A moment bootstrap for the Hubbard model on the square lattice at n = 1

Spin-½ electrons move on an infinite two-dimensional lattice. The bond vectors, in the lattice basis, are (1,0), (0,1). Each site has four bonds.

  H = −Σ_bonds t T_ij + Σ_sites (U/2) q_i²,

with T_ij = Σ_σ (c†_iσ c_jσ + h.c.) and q_i = n_i − 1. Here t = 1 and U = 6. There is n = 1 electron per site, and e is the ground-state energy per site. Which families of operators raise the lower bound on e most?

Bounds on e are rounded outwards (lower ones down, upper ones up). Gaps and percentages come from the rounded bounds.

For any operators O_a, the matrix ⟨O_a† O_b⟩ is positive semidefinite. The expectation values (moments) of a ground state averaged over the symmetries of H, particle–hole included, obey this. So the least energy of all symmetric moments that do, and that have the given density, is a lower bound, which a sum of squares certifies. Sites are named by position, so 10 is the site at (1,0). The equation of motion
  [c↑(11), H] = −[c↑(01) + c↑(10) + c↑(12) + c↑(21)] + 6(n↓(11) − ½) c↑(11)
suggests which O to try.

Positive density matrices on single bonds, kept throughout, give e ≥ −2.7721. At that optimum the amplitudes g = ⟨c†_i↑ c_j↑⟩ around a site have Σg² = 4 × 0.4682² ≈ 0.877, above Pauli's limit ⟨n↑⟩(1 − ⟨n↑⟩) = 0.500 × 0.500 ≈ 0.250. Operators are taken from windows: those of radius 0 to 2, counted in bonds, around the sites 00 01 02 10 11 hold 5, 14 and 27 sites. Taking as O every c_i and c†_i in the largest window gives −1.5637. That optimum has Σg² = 4 × 0.2134² ≈ 0.182. The site is empty, spin up, spin down or doubly occupied with probabilities 0.024, 0.476, 0.476 and 0.024, for which Cauchy–Schwarz allows 0.476(√0.024 + √0.024)² ≈ 0.046, so no state has these moments. Adding b_iσ = (2n_i,−σ − 1)c_iσ gives −0.8657. With windows of radius 0, 1 and 2 this bound is −1.1841, −0.8871 and −0.8657.

Upper bounds come from trial states. Uncorrelated sites, filled at random so as to minimize just the on-site terms, have energy 0. A Hartree–Fock state in a doubled cell (local spins up to 0.41, hardly any net spin) gives e ≤ −0.5926. Separate strips holding 7/8 of the bonds, in matrix-product states of bond dimension 120, give e ≤ −0.5829. A gap is the distance from a lower bound to −0.5926, relative to the energy 0.5926 gained over the uncorrelated sites.

Each round now tries every remaining family and keeps the best. One-site operators fill the window of radius 2, and the others that of radius 1, which has 19 bonds. Here a pair i, j is a bond; a triple i, j, k is any three connected sites; l is two bonds from i; S is the spin. Adjoints and all spin components are included. The 4-site ρ is the density matrix of the sites 00 01 10 11. A ground state also has ⟨[H, O]⟩ = 0, which is tried for number-conserving O of low degree whose equation needs no new moments. Each entry is the rise of the rounded lower bound, in percent of the distance 0.2731 from −0.8657 to the upper bound, and 0 stands for anything under 0.05.
family | new moments at first | round 1 | round 2 | round 3 | round 4 | round 5 | round 6
{n_i, n_i², S_i, c†_i c_j} | 139 | 0 | 0 | 0 | 0 | 0 | 0
{c_i c_i, c_i c_j} | 53 | 0 | 0 | 0 | 0 | 0 | 0
q_i c_j | 67 | 7.0 | 0.3 | 0.5 | 0.3 | kept | kept
S_i c_j | 92 | 35.4 | kept | kept | kept | kept | kept
c†_i c_j c_j | 67 | 1.4 | 0.1 | 0.1 | 0.1 | 0.3 | kept
S_i S_j | 51 | 0 | 0 | 0 | 0 | 0 | 0
{c†_i b_j, b†_i b_j} | 272 | 0 | 0 | 0 | 0 | 0 | 0
S_i b_j | 92 | 13.7 | 5.9 | 8.2 | kept | kept | kept
c_i c_j c_k | 217 | 0 | 0 | 0 | 0 | 0 | 0
c†_i c_l | 157 | 0 | 0 | 0 | 0 | 0 | 0
S_i c_l | 221 | 16.1 | 8.3 | kept | kept | kept | kept
4-site ρ | 96 | 0 | 1.2 | 0 | 0.1 | 0.1 | 0.2
⟨[H, O]⟩ = 0 | 0 | no equations | no equations | no equations | no equations | no equations | 0.2
Once S_i c_j is in, the gain from 4-site ρ grows from 0% to 1.2%.

In the ladder each row adds to those above it. The last columns are some uncertified means at one optimum. Sums and limits use their unrounded values.
added | moments | largest matrix | seconds for this solve alone | lower bound | gap | q_i² | T_ij | S_i·S_j | Σg² | its Cauchy–Schwarz limit
bonds only | 7 | 4 | <0.1 | −2.7721 | 368% | 0.324 | 1.873 | −0.507 | 0.877 | 0.219
c_i | 15 | 27 | <0.1 | −1.5637 | 164% | 0.048 | 0.854 | −0.714 | 0.182 | 0.046
b_i | 32 | 54 | <0.1 | −0.8657 | 46% | 0.151 | 0.660 | −0.411 | 0.109 | 0.128
S_i c_j | 124 | 92 | 0.1 | −0.7691 | 30% | 0.177 | 0.650 | −0.236 | 0.106 | 0.146
S_i c_l | 452 | 148 | 1 | −0.7463 | 26% | 0.178 | 0.641 | −0.216 | 0.103 | 0.147
S_i b_j | 739 | 186 | 3 | −0.7239 | 22% | 0.182 | 0.635 | −0.237 | 0.101 | 0.149
q_i c_j | 941 | 224 | 5 | −0.7230 | 22% | 0.182 | 0.634 | −0.236 | 0.101 | 0.149
c†_i c_j c_j | 1180 | 262 | 8 | −0.7222 | 22% | 0.182 | 0.633 | −0.236 | 0.100 | 0.149
⟨[H, O]⟩ = 0 | 1180 | 262 | 8 | −0.7216 | 22% | 0.184 | 0.637 | −0.234 | 0.102 | 0.150
A spin with four neighbours has Σ_j S_i·S_j ≥ −1.5. In the row 'b_i', a site holds a spin with probability 0.849, which allows −1.274, yet the sum is −1.644. The later rows respect this to 0.01.

From the bound −0.7216 after round 6, leaving out c_i costs 0.2539; b_i costs 0.2219; S_i c_l costs 0.0262; S_i b_j costs 0.0182; S_i c_j costs 0.0170; c†_i c_j c_j costs 0.0014; q_i c_j costs 0.0014; ⟨[H, O]⟩ = 0 costs 0.0006.

The gap 0.1290 of the best bound splits among the terms of H by the difference of their uncertified means:
term | coefficient per site | mean in the bound | in the best trial state | part of the gap
q_i² | 3 | 0.1845 | 0.1576 | −0.081
T_ij | −2 | 0.6375 | 0.5326 | 0.210

Result: −0.7216 ≤ e ≤ −0.5926, a gap of 22%.